Energy bounds for the spin-½ XX–Heisenberg chain with bonds from the substitution A → AB, B → BAAA

An infinite chain has spins Sₙ of length ½ (ħ = 1). A bond of type A adds SˣₙSˣₙ₊₁ + SʸₙSʸₙ₊₁ to H, and one of type B adds 0.25 Sₙ·Sₙ₊₁. The letters are those of the infinite word that A → AB, B → BAAA generates. Bound the ground-state energy per site, e.

Bounds are rounded outwards (lower ones down, upper ones up). Gaps come from the printed bounds.

The word begins ABBAAABAAAABABABBAAAABAB. The letter counts transform by [[1, 3], [1, 1]], with leading eigenvalue 1 + √3, so A and B have frequencies (3 − √3)/2 and (−1 + √3)/2. Counting longer words in the substituted ones gives theirs likewise. Share each term equally among the windows of three spins that hold it. H is the sum of the windows' operators, so e is at least the mean of their lowest levels.

bonds | frequency | operator | lowest level
AA | (−1 + √3)/2 | 0.5 (Sˣ₁Sˣ₂ + Sʸ₁Sʸ₂) + 0.5 (Sˣ₂Sˣ₃ + Sʸ₂Sʸ₃) | −√2/4 ≈ −0.3536
AB | 2 − √3 | 0.5 (Sˣ₁Sˣ₂ + Sʸ₁Sʸ₂) + 0.125 S₂·S₃ | −0.2616
BA | 2 − √3 | 0.125 S₁·S₂ + 0.5 (Sˣ₂Sˣ₃ + Sʸ₂Sʸ₃) | −0.2616
BB | (−5 + 3√3)/2 | 0.125 S₁·S₂ + 0.125 S₂·S₃ | −0.125

So e ≥ −0.2819.

On four spins equal shares give −0.2917. Shares may depend on the word, if they still add up along the chain. These optimized and rounded ones do better:

bonds | frequency | operator | lowest level
AAA | (−3 + 2√3)/2 | 0.25 (Sˣ₁Sˣ₂ + Sʸ₁Sʸ₂) + 0.5 (Sˣ₂Sˣ₃ + Sʸ₂Sʸ₃) + 0.25 (Sˣ₃Sˣ₄ + Sʸ₃Sʸ₄) | −√2/4 ≈ −0.3536
AAB | (2 − √3)/2 | 0.25 (Sˣ₁Sˣ₂ + Sʸ₁Sʸ₂) + 0.4 (Sˣ₂Sˣ₃ + Sʸ₂Sʸ₃) + 0.05 S₃·S₄ | −0.2549
ABA | (9 − 5√3)/2 | 0.35 (Sˣ₁Sˣ₂ + Sʸ₁Sʸ₂) + 0.15 S₂·S₃ + 0.35 (Sˣ₃Sˣ₄ + Sʸ₃Sʸ₄) | −0.3617
ABB | (−5 + 3√3)/2 | 0.35 (Sˣ₁Sˣ₂ + Sʸ₁Sʸ₂) + 0.2 S₂·S₃ | −0.2213
BAA | (2 − √3)/2 | 0.05 S₁·S₂ + 0.4 (Sˣ₂Sˣ₃ + Sʸ₂Sʸ₃) + 0.25 (Sˣ₃Sˣ₄ + Sʸ₃Sʸ₄) | −0.2549
BAB | (2 − √3)/2 | 0.05 S₁·S₂ + 0.3 (Sˣ₂Sˣ₃ + Sʸ₂Sʸ₃) + 0.05 S₃·S₄ | −0.1629
BBA | (−5 + 3√3)/2 | 0.2 S₂·S₃ + 0.35 (Sˣ₃Sˣ₄ + Sʸ₃Sʸ₄) | −0.2213

So e ≥ −0.2771.

On five spins equal shares give −0.2729. These optimized and rounded ones do better:

bonds | frequency | operator | lowest level
AAAA | (−5 + 3√3)/2 | 0.18 (Sˣ₁Sˣ₂ + Sʸ₁Sʸ₂) + 0.3 (Sˣ₂Sˣ₃ + Sʸ₂Sʸ₃) + 0.32 (Sˣ₃Sˣ₄ + Sʸ₃Sʸ₄) + 0.2 (Sˣ₄Sˣ₅ + Sʸ₄Sʸ₅) | −0.3339
AAAB | (2 − √3)/2 | 0.18 (Sˣ₁Sˣ₂ + Sʸ₁Sʸ₂) + 0.34 (Sˣ₂Sˣ₃ + Sʸ₂Sʸ₃) + 0.48 (Sˣ₃Sˣ₄ + Sʸ₃Sʸ₄) + 0.09 S₄·S₅ | −0.3822
AABA | (9 − 5√3)/4 | 0.14 (Sˣ₁Sˣ₂ + Sʸ₁Sʸ₂) + 0.3 (Sˣ₂Sˣ₃ + Sʸ₂Sʸ₃) + 0.04 S₃·S₄ + 0.06 (Sˣ₄Sˣ₅ + Sʸ₄Sʸ₅) | −0.1983
AABB | (−5 + 3√3)/4 | 0.14 (Sˣ₁Sˣ₂ + Sʸ₁Sʸ₂) + 0.32 (Sˣ₂Sˣ₃ + Sʸ₂Sʸ₃) + 0.14 S₃·S₄ + 0.03 S₄·S₅ | −0.2346
ABAA | (7 − 4√3)/2 | 0.02 (Sˣ₁Sˣ₂ + Sʸ₁Sʸ₂) + 0.16 (Sˣ₃Sˣ₄ + Sʸ₃Sʸ₄) + 0.08 (Sˣ₄Sˣ₅ + Sʸ₄Sʸ₅) | −(1 + 4√5)/100 ≈ −0.0994
ABAB | (2 − √3)/2 | 0.02 (Sˣ₁Sˣ₂ + Sʸ₁Sʸ₂) + 0.02 S₂·S₃ + 0.16 (Sˣ₃Sˣ₄ + Sʸ₃Sʸ₄) + 0.03 S₄·S₅ | −0.0931
ABBA | (−5 + 3√3)/2 | 0 | 0
BAAA | (2 − √3)/2 | 0.12 S₁·S₂ + 0.6 (Sˣ₂Sˣ₃ + Sʸ₂Sʸ₃) + 0.44 (Sˣ₃Sˣ₄ + Sʸ₃Sʸ₄) + 0.2 (Sˣ₄Sˣ₅ + Sʸ₄Sʸ₅) | −0.4739
BABA | (9 − 5√3)/4 | 0.1 S₁·S₂ + 0.76 (Sˣ₂Sˣ₃ + Sʸ₂Sʸ₃) + 0.1 S₃·S₄ + 0.06 (Sˣ₄Sˣ₅ + Sʸ₄Sʸ₅) | −0.4200
BABB | (−5 + 3√3)/4 | 0.1 S₁·S₂ + 0.78 (Sˣ₂Sˣ₃ + Sʸ₂Sʸ₃) + 0.2 S₃·S₄ + 0.03 S₄·S₅ | −0.4421
BBAA | (−5 + 3√3)/2 | 0.02 S₁·S₂ + 0.1 S₂·S₃ + 0.22 (Sˣ₃Sˣ₄ + Sʸ₃Sʸ₄) + 0.08 (Sˣ₄Sˣ₅ + Sʸ₄Sʸ₅) | −0.1573

So e ≥ −0.2647.

From above, cut the chain into blocks in symmetrized ground states, so that cut bonds average to zero. For example, open blocks have ground energies −0.500 for A, −0.188 for B, −1.118 for AAA, −0.841 for AAB, −1.011 for ABA, −0.703 for ABB and −0.601 for BAB. Optimized cuts give e ≤ −0.212 for blocks of up to 2 spins, −0.235 for 4, −0.250 for 6, −0.251 for 8, −0.2524 for 10, −0.2531 for 12 and −0.2534 for 14. With up to six, the main blocks are BAAAA (37% of the spins), ABABA (22%) and AAAA (18%). After 7 substitutions A and B become blocks of 896 and 1552 spins that tile the chain with the frequencies of A and B. On them, matrix-product states of bond dimension 16 have energies of at most −228.74 and −395.79, so the mean energy over the mean length gives e ≤ −0.2551.

In the optimized lower bounds below, each window may pass to the next any operator on their common spins, which can beat the shares printed above. A gap is the distance to −0.2551, as a fraction of |e| ≈ 0.2551.

spins | words | equal shares | gap | optimized | gap | time
3 | 4 | −0.2819 | 11% | −0.2819 | 11% | 0.2 s
4 | 7 | −0.2917 | 14% | −0.277 | 8.6% | 0.6 s
5 | 11 | −0.2729 | 7.0% | −0.2637 | 3.4% | 1 s
6 | 15 | −0.276 | 8.2% | −0.2621 | 2.7% | 4 s

Hence −0.2621 ≤ e ≤ −0.2551. The lower bound comes from the optimized windows of six spins in this table, by a separate certificate that is not printed.